Ground-state bootstrap of a triangle of quartic oscillators

On the whole of ℝ³, with ħ = 1, H = ½(p_x² + p_y² + p_z²) + V and
  V = 0.25(x⁴ + y⁴ + z⁴) + 0.5(x²y² + x²z² + y²z²) − 0.25x².
Bound the ground energy E₀ on both sides.

Bounds, including derived ones, are rounded outwards (lower ones down, upper ones up). Widths, growth factors and percentages come from the printed numbers, and keep two significant digits.

Expanded, V = 0.25x⁴ + 0.5x²y² + 0.5x²z² + 0.25y⁴ + 0.5y²z² + 0.25z⁴ − 0.25x². The ground state is invariant under z → −z, y → −y, x → −x and (y, z) → (z, y). The partial derivatives of V are
  V_x = x³ + xy² + xz² − 0.5x
  V_y = x²y + y³ + yz²
  V_z = x²z + y²z + z³
Stationarity, ⟨[H, O]⟩ = 0, gives
  O = xp_x: ⟨p_x²⟩ = ⟨x⁴⟩ + ⟨x²y²⟩ + ⟨x²z²⟩ − 0.5⟨x²⟩
  O = yp_y: ⟨p_y²⟩ = ⟨x²y²⟩ + ⟨y⁴⟩ + ⟨y²z²⟩
So E₀ = ⟨ε⟩, with ε = 0.75x⁴ + 1.5x²y² + 1.5x²z² + 0.75y⁴ + 1.5y²z² + 0.75z⁴ − 0.5x².

Every state has ⟨O†O⟩ ≥ 0, and the ground state also has ⟨O†[H, O]⟩ ≥ 0, as O cannot lower its energy. For O = ∂_x + W, with a polynomial W, these are ⟨P⟩ ≥ 0 and ⟨N⟩ ≥ 0, where
  P = xV_x + W² − W_x, N = ½V_xx − 2WV_x + 0.5|∇W|², and likewise in the other variables.

From below:
  O = ∂_x + 0.9x: P₁ = x⁴ + x²y² + x²z² + 0.31x² − 0.9
  O = ∂_y + 1.2y: P₂ = x²y² + y⁴ + y²z² + 1.44y² − 1.2
  O = ∂_z + 1.2z: P₃ = x²z² + y²z² + z⁴ + 1.44z² − 1.2
  ε − 0.5P₁ − 0.5P₂ − 0.5P₃ = 0.25x⁴ + 0.5x²y² + 0.5x²z² + 0.25y⁴ + 0.5y²z² + 0.25z⁴ − 0.655x² − 0.72y² − 0.72z² + 1.65
This equals 1.12 + 0.04x²y² + 0.04x²z² + vᵀGv, where the positive pivots of G's Gaussian elimination show that it is a sum of squares:
  v = (y² + z², x², 1), G = [0.25, 0.23, −0.36; 0.23, 0.25, −0.3275; −0.36, −0.3275, 0.53], pivots ≈ 0.25, 0.038, 0.011
Hence E₀ ≥ 1.12.

From above:
  O = ∂_x + 1.6x: N₄ = −3.2x⁴ − 3.2x²y² − 3.2x²z² + 3.1x² + 0.5y² + 0.5z² + 1.03
  O = ∂_y + 1.6y: N₅ = −3.2x²y² − 3.2y⁴ − 3.2y²z² + 0.5x² + 1.5y² + 0.5z² + 1.28
  O = ∂_z + 1.6z: N₆ = −3.2x²z² − 3.2y²z² − 3.2z⁴ + 0.5x² + 0.5y² + 1.5z² + 1.28
  −ε − 0.3N₄ − 0.3N₅ − 0.3N₆ = 0.21x⁴ + 0.42x²y² + 0.42x²z² + 0.21y⁴ + 0.42y²z² + 0.21z⁴ − 0.73x² − 0.75y² − 0.75z² − 1.077
This equals −1.76 + 0.02x²y² + 0.02x²z² + vᵀGv:
  v = (y² + z², x², 1), G = [0.21, 0.2, −0.375; 0.2, 0.21, −0.365; −0.375, −0.365, 0.683], pivots ≈ 0.21, 0.020, 0.010
Hence E₀ ≤ 1.76.

Give weight 1 to x, y and z and weight 2 to each momentum. Both conditions, for all O up to a total weight, and stationarity, for products of two such O, form a semidefinite program in the moments. Its least and greatest ⟨H⟩ bound E₀, and its duals are checked exactly. The width between the bounds is relative to the zero-point energy, E₀ − min V ≈ 1.47.

constraints | free moments | lower | upper | width | seconds
⟨V⟩ with position moments only | 6 | −0.0626 | none | — | 0.02
weight 2, without ⟨O†[H, O]⟩ ≥ 0 | 6 | 1.16 | none | — | 0.05
weight 2 (13 operators) | 6 | 1.16 | 1.73 | 0.39 | 0.08
weight 3 (32 operators) | 14 | 1.4048 | 1.446 | 0.028 | 0.2
weight 4 (71 operators) | 27 | 1.4070300 | 1.40732 | 2.0×10⁻⁴ | 0.4
weight 5 (140 operators) | 49 | 1.40703255 | 1.40703269 | 9.5×10⁻⁸ | 1

Trial states give E₀ ≤ 1.4155 (Hartree product) and E₀ ≤ 1.40703257 (24 oscillator states a variable). The bootstrap's upper bound passes the first at weight 4.

With constraints left out at weight 4, each bound's distance from the opposite end of the best interval, [1.40703255, 1.40703257], grows by the factor in brackets:

restriction | lower | upper
momenta appear in no product | 1.3987 (×3200) | 1.73 (×1100)
no O above weight 2 mixes variables | 1.383 (×9400) | 1.484 (×270)
no O above weight 2 mixes three variables | 1.4070231 (×3.7) | 1.40732 (×1.0)
⟨O†[H, O]⟩ ≥ 0 only to weight 3, stationarity kept | 1.4048 (×870) | 1.446 (×140)
no O of weight 4 acts on x | 1.4059 (×440) | 1.432 (×87)

The same constraints bound other means. The further columns are uncertified.

mean of | certified at weight 4 | a loose optimum at weight 2, without ⟨O†[H, O]⟩ ≥ 0 | Hartree product state
x² | [0.43084, 0.43120] | 0.5322 | 0.43
y² | [0.37482, 0.37506] | 0.43 | 0.37
x²y² | [0.14964, 0.14987] | 0.100 | 0.16
y²z² | [0.13168, 0.13191] | 0.12 | 0.14
x⁴ | [0.51006, 0.51044] | 0.5368 | 0.49
p_x² | [0.59419, 0.59432] | 0.47 | 0.60

The loose optimum has ⟨x⁴⟩/⟨x²⟩² = 1.90, while the true ratio is in [2.743, 2.750]. The covariance of x² and y² is in [−0.01209, −0.01161], so they are anticorrelated. A Gaussian with variances 0.41, 0.37 and 0.37 gives E₀ ≤ 1.4297, above the best upper bound by 1.5% of the zero-point energy.